Two-electron density-matrix bounds for isoxazole (C₃H₃NO), (12e, 11o)

The model geometry is planar Cs, with these bond lengths in Å: C1–C2 1.41; C1–C3 1.36; C2–N 1.30; N–O 1.35; C3–O 1.33; C1–H1 1.07; C2–H2 1.07; C3–H3 1.07. Angles: C3–C1–C2 103°, N–C2–C1 111°, H1–C1–C2 128°, H2–C2–C1 129°, H3–C3–C1 133°. H is the Coulomb Hamiltonian of 12 electrons in the 11 natural orbitals of a ¹A′ CASSCF/cc-pVDZ solution, with 12 inner orbitals (12 a′) kept full. This finite model is defined by its integrals in double precision, and its lower bounds say nothing about the continuum.

Orbitals (Cs labels; main atomic weights):
1 (a′): σ(C1–C2, C3–H3); C1 2p 25%, C2 2p 23%, C3 2p 15%
2 (a′): σ(C1–C2, C3–H3); C1/C2 2p 29%, H3 1s 28%, C3 2p 24%
3 (a″): π(N–O, C3–O); O 2p 73%, C3 2p 13%
4 (a′): σ(N–O); O 2p 54%, N 2p 38%
5 (a″): π(C–C); C1 2p 44%, C2 2p 32%
6 (a″): π(C2–N, C1–C3); N 2p 45%, C3 2p 28%
7 (a″): π*(C–N, N–O, C–O); N 2p 33%, C3 2p 28%, C2 2p 20%
8 (a″): π*(C–C); C1 2p 42%, C2 2p 30%
9 (a′): σ*(N–O); N 2p 45%, O 2p 30%
10 (a′): σ*(C3–H3); H3 1s 49%, C3 2p 20%
11 (a′): σ*(C1–C2); C1/C2 2s 33%, C1 2p 27%, C2 2p 24%

The determinant Φ with occupations |22222200000⟩ lies at −244.6036 hartree. E is H's lowest singlet eigenvalue, in millihartree (mEh) from there, and −E will be called the correlation energy. How closely does each positivity condition bound E, and what does it forbid?

Energy bounds are rounded outwards (lower ones down, upper ones up). The gaps and percentages that follow come from the printed numbers, and are rounded down where marked ≥.

⟨H⟩ is linear in the one- and two-electron density matrices (the moments), so its minimum under conditions that every state obeys is a lower bound, here certified in interval arithmetic. The minimizing moments are called the optimum. With annihilators a, occupations n = a†a and their total N, ⟨B†B⟩ ≥ 0 for any linear combination B of monomials aa (D), a†a† (Q) or a†a (G). For aaa (T1) or a†aa (T2), the three-electron terms cancel in ⟨B†B + BB†⟩ ≥ 0. The moments are spin-invariant, and obey the sum rules ⟨X(N − 12)⟩ = ⟨XS_z⟩ = 0 for X = 1 or a†a. So the 12 electrons form 21 singlet and 45 triplet pairs, and the 10 holes 15 and 30. The 1,957 distinct moments fill blocks of these sizes.
operators | A′ | A″
D, Q, spin 0 | 36 | 30
D, Q, spin 1 | 25 | 30
G, spin 0 | 61 | 60
G, spin 1 | 61 | 60
T1, spin 1/2 | 220 | 220
T1, spin 3/2 | 80 | 85
T2, spin 1/2 | 666 | 665
T2, spin 3/2 | 300 | 305

H couples Φ by V = 101 mEh to a function with occupations |22222020000⟩ that lies Δ = 617 above it, so those two alone reach about Δ/2 − √(V² + Δ²/4) = −16. Full CI (30,592 ¹A′ functions) gives a state Ψ with the leading weights |22222200000⟩ 0.893, |22222020000⟩ 0.022, |22221111000⟩ 0.017, |22202200200⟩ 0.0093, |22112210100⟩ 0.0069, |22220202000⟩ 0.0067 and occupations 1.983, 1.981, 1.981, 1.965, 1.950, 1.918, 0.097, 0.054, 0.036, 0.018, 0.017. Ψ proves E ≤ −144.846 and is numerically exact, so a lower bound's gap to that is its own slack. Among cheaper upper bounds, CISD (256 functions) gives −133.3, CISDT (1,756 functions) gives −135.9 and CISDTQ (6,814 functions) gives −144.46.

In the ladder, Pauli caps each spin orbital at one electron. An eigenvalue is the least value of a condition's mean square over B with coefficients of norm 1, and the last column has those below −10⁻⁵ of the next two conditions, at each optimum.
conditions | E ≥ | gap | gap over −E | seconds | eigenvalues
D | −10541 | 10396.154 | 7177% | 4.3 | Q −5.0, G −30
D+Pauli | −8069 | 7924.154 | 5471% | 4.3 | Q −1.0, G −10
DQ | −2055 | 1910.154 | 1319% | 4.2 | G −3.6, T1 −0.49
DG | −182.9 | 38.054 | 26% | 5.2 | Q −0.048, T1 −0.048
DQG | −169.6 | 24.754 | 17% | 6.5 | T1 −0.011, T2 −0.019
DQG+T1 | −154.17 | 9.324 | 6.4% | 17 | T2 −0.0062
DQG+T2 | −146.034 | 1.188 | 0.82% | 181 | T1 −0.00011
DQG+T1+T2 | −146.026 | 1.180 | 0.81% | 196 | –

D alone lets orbital 4 [σ(N–O)] hold 4.82 electrons, and Pauli closes 24% of the D gap.

The D+Pauli optimum violates Q, for example on orbital 1 [σ(C1–C2, C3–H3)]. For B = a†₁↑a†₁↓, B†B = (1−n₁↑)(1−n₁↓) = 1 − n₁↑ − n₁↓ + n₁↑n₁↓ has the mean 0.003 in Ψ, but −0.966 in that optimum. In all, Q closes 76% of the D+Pauli gap. Imposing this inequality alone gives E ≥ −7910, or 2.6% of the gain from Q.

The DQ optimum violates G, for example on orbitals 5 [π(C–C)], 8 [π*(C–C)] and 9 [σ*(N–O)]. Take B₁ = a†₉↑a₅↓ and B₂ = a†₉↑a₈↓.
rounded mean of | Ψ | DQ
B₁†B₁ = n₅↓(1−n₉↑) = n₅↓ − n₅↓n₉↑ | 0.958 | −0.292
B₂†B₂ = n₈↓(1−n₉↑) = n₈↓ − n₈↓n₉↑ | 0.026 | −0.297
B₁†B₂ = (1 − n₉↑)a†₅↓a₈↓ | 0.000 | 0.793
The last column's −0.297 for B₂ is already impossible, and the cross term makes it worse. For B = B₁ − B₂, ⟨B†B⟩ = −0.292 − 0.297 − 2×0.793 = −2.175, against 0.984 in Ψ. In all, G closes 99% of the DQ gap. Imposing this 2×2 block alone gives E ≥ −2042, or 0.7% of the gain from G. All of G on these 3 orbitals gives E ≥ −2033, or 1.2% of that gain.

The DG optimum violates Q, for example on orbitals 1 [σ(C1–C2, C3–H3)], 6 [π(C2–N, C1–C3)] and 7 [π*(C–N, N–O, C–O)]. Take B₁ = a†₇↑a†₇↓, B₂ = a†₆↑a†₆↓ and B₃ = a†₁↑a†₁↓.
rounded mean of | Ψ | DG
B₁†B₁ = (1−n₇↑)(1−n₇↓) = 1 − n₇↑ − n₇↓ + n₇↑n₇↓ | 0.934 | 0.932
B₂†B₂ = (1−n₆↑)(1−n₆↓) = 1 − n₆↑ − n₆↓ + n₆↑n₆↓ | 0.027 | 0.030
B₃†B₃ = (1−n₁↑)(1−n₁↓) = 1 − n₁↑ − n₁↓ + n₁↑n₁↓ | 0.003 | 0.004
B₁†B₂ = a₇↓a₇↑a†₆↑a†₆↓ = a†₆↑a†₆↓a₇↓a₇↑ | −0.146 | −0.153
B₁†B₃ = a₇↓a₇↑a†₁↑a†₁↓ = a†₁↑a†₁↓a₇↓a₇↑ | −0.008 | −0.056
B₂†B₃ = a₆↓a₆↑a†₁↑a†₁↓ = a†₁↑a†₁↓a₆↓a₆↑ | 0.002 | −0.003
For B = B₁ + 3B₂ + 4B₃, the last column gives ⟨B†B⟩ = 0.932 + 9×0.030 + 16×0.004 − 6×0.153 − 8×0.056 − 24×0.003 = −0.172, against 0.333 in Ψ. In all, Q closes 35% of the DG gap. Imposing this 3×3 block alone gains next to nothing. All of Q on these 3 orbitals gains next to nothing.

The DQG optimum violates T1, for example on orbitals 3 [π(N–O, C3–O)], 5 [π(C–C)], 6 [π(C2–N, C1–C3)], 7 [π*(C–N, N–O, C–O)] and 8 [π*(C–C)]. Take B₁ = a₇↑a₅↑a₃↑ and B₂ = a₈↑a₆↑a₅↑ (braces are anticommutators).
rounded mean of | Ψ | DQG
{B₁†, B₁} = n₃↑n₅↑n₇↑ + (1−n₃↑)(1−n₅↑)(1−n₇↑) = 1 − n₃↑ − n₅↑ − n₇↑ + n₃↑n₅↑ + n₃↑n₇↑ + n₅↑n₇↑ | 0.0278 | 0.0264
{B₂†, B₂} = n₅↑n₆↑n₈↑ + (1−n₅↑)(1−n₆↑)(1−n₈↑) | 0.0023 | −0.0006
{B₁†, B₂} = −[n₅↑ + (1−n₅↑)]a†₃↑a†₇↑a₈↑a₆↑ = −a†₃↑a†₇↑a₈↑a₆↑ | 0.0059 | 0.0072
The last column's −0.0006 for B₂ is already impossible, and the cross term makes it worse. For B = B₁ − 3B₂, ⟨B†B + BB†⟩ = 0.0264 − 9×0.0006 − 6×0.0072 = −0.0222, against 0.0131 in Ψ. In all, T1 closes 62% of the DQG gap. Imposing this 2×2 block alone gains next to nothing. All of T1 on these 5 orbitals gives E ≥ −168.2, or 9.1% of the gain from T1.

The DQG optimum violates T2, for example on orbitals 3 [π(N–O, C3–O)], 4 [σ(N–O)], 7 [π*(C–N, N–O, C–O)] and 9 [σ*(N–O)]. Take B₁ = a†₇↓a₉↑a₃↑ and B₂ = a†₉↓a₉↑a₄↑.
rounded mean of | Ψ | DQG
{B₁†, B₁} = n₃↑(1−n₇↓)n₉↑ + (1−n₃↑)n₇↓(1−n₉↑) = n₇↓ − n₃↑n₇↓ + n₃↑n₉↑ − n₇↓n₉↑ | 0.0156 | 0.0152
{B₂†, B₂} = n₄↑n₉↑(1−n₉↓) + (1−n₄↑)(1−n₉↑)n₉↓ | 0.0011 | −0.0002
{B₁†, B₂} = −[n₉↑ + (1−n₉↑)]a†₃↑a†₉↓a₇↓a₄↑ = −a†₃↑a†₉↓a₇↓a₄↑ | −0.0019 | −0.0044
The last column's −0.0002 for B₂ is already impossible, and the cross term makes it worse. For B = B₁ + 3B₂, ⟨B†B + BB†⟩ = 0.0152 − 9×0.0002 − 6×0.0044 = −0.0130, against 0.0141 in Ψ. In all, T2 closes 95% of the DQG gap. Imposing this 2×2 block alone gains next to nothing. All of T2 on these 4 orbitals gives E ≥ −169.4, or 0.8% of the gain from T2.

The DQG+T1 optimum violates T2, for example on orbitals 4 [σ(N–O)], 8 [π*(C–C)], 9 [σ*(N–O)] and 10 [σ*(C3–H3)]. Take B₁ = a†₈↑a₁₀↑a₄↑ and B₂ = a†₈↑a₉↑a₄↑.
rounded mean of | Ψ | DQG+T1
{B₁†, B₁} = n₄↑(1−n₈↑)n₁₀↑ + (1−n₄↑)n₈↑(1−n₁₀↑) = n₈↑ − n₄↑n₈↑ + n₄↑n₁₀↑ − n₈↑n₁₀↑ | 0.008794 | 0.006763
{B₂†, B₂} = n₄↑(1−n₈↑)n₉↑ + (1−n₄↑)n₈↑(1−n₉↑) | 0.001191 | 0.000165
{B₁†, B₂} = [n₄↑(1−n₈↑) − (1−n₄↑)n₈↑]a†₁₀↑a₉↑ = (n₄↑ − n₈↑)a†₁₀↑a₉↑ | 0.000893 | 0.001129
In the last column the cross term's size exceeds the Cauchy–Schwarz limit √(0.006763×0.000165) = 0.001056. For B = B₁ − 5B₂, ⟨B†B + BB†⟩ = 0.006763 + 25×0.000165 − 10×0.001129 = −0.000402, against 0.029639 in Ψ. In all, T2 closes 87% of the DQG+T1 gap. Imposing this 2×2 block alone gains next to nothing. All of T2 on these 4 orbitals gains next to nothing.

The optima's moments, here and above, are uncertified. In this selection, n with no arrow counts both spins, and S is an orbital's spin.
rounded mean of | Ψ | DQG+T1+T2 | DQG+T1 | DQG | DQ
n₁ | 1.983 | 1.983 | 1.982 | 1.979 | 1.128
n₂ | 1.981 | 1.981 | 1.978 | 1.977 | 1.060
n₃ | 1.981 | 1.980 | 1.978 | 1.974 | 1.148
n₄ | 1.965 | 1.964 | 1.962 | 1.959 | 1.588
n₅ | 1.950 | 1.948 | 1.943 | 1.940 | 1.091
n₆ | 1.918 | 1.917 | 1.913 | 1.905 | 1.105
n₇ | 0.097 | 0.099 | 0.106 | 0.113 | 1.020
n₈ | 0.054 | 0.056 | 0.058 | 0.067 | 1.004
n₉ | 0.036 | 0.037 | 0.042 | 0.042 | 0.960
n₁₀ | 0.018 | 0.018 | 0.020 | 0.023 | 0.974
n₁₁ | 0.017 | 0.017 | 0.018 | 0.022 | 0.922
a†₇↑a†₇↓a₆↓a₆↑ | −0.146 | −0.146 | −0.144 | −0.145 | −0.526
a†₉↑a†₉↓a₄↓a₄↑ | −0.100 | −0.101 | −0.103 | −0.106 | −0.020
a†₈↑a†₈↓a₅↓a₅↑ | −0.085 | −0.085 | −0.092 | −0.098 | 0.015
S₅·S₇ | −0.012 | −0.012 | −0.011 | −0.017 | −0.049
S₇·S₈ | −0.010 | −0.010 | −0.008 | −0.007 | 0.209

So −146.026 ≤ E ≤ −144.846. CISD provably holds at least 133.3/169.6 ≥ 78.5% of the correlation energy by DQG, and 133.3/146.026 ≥ 91.2% by DQG+T1+T2.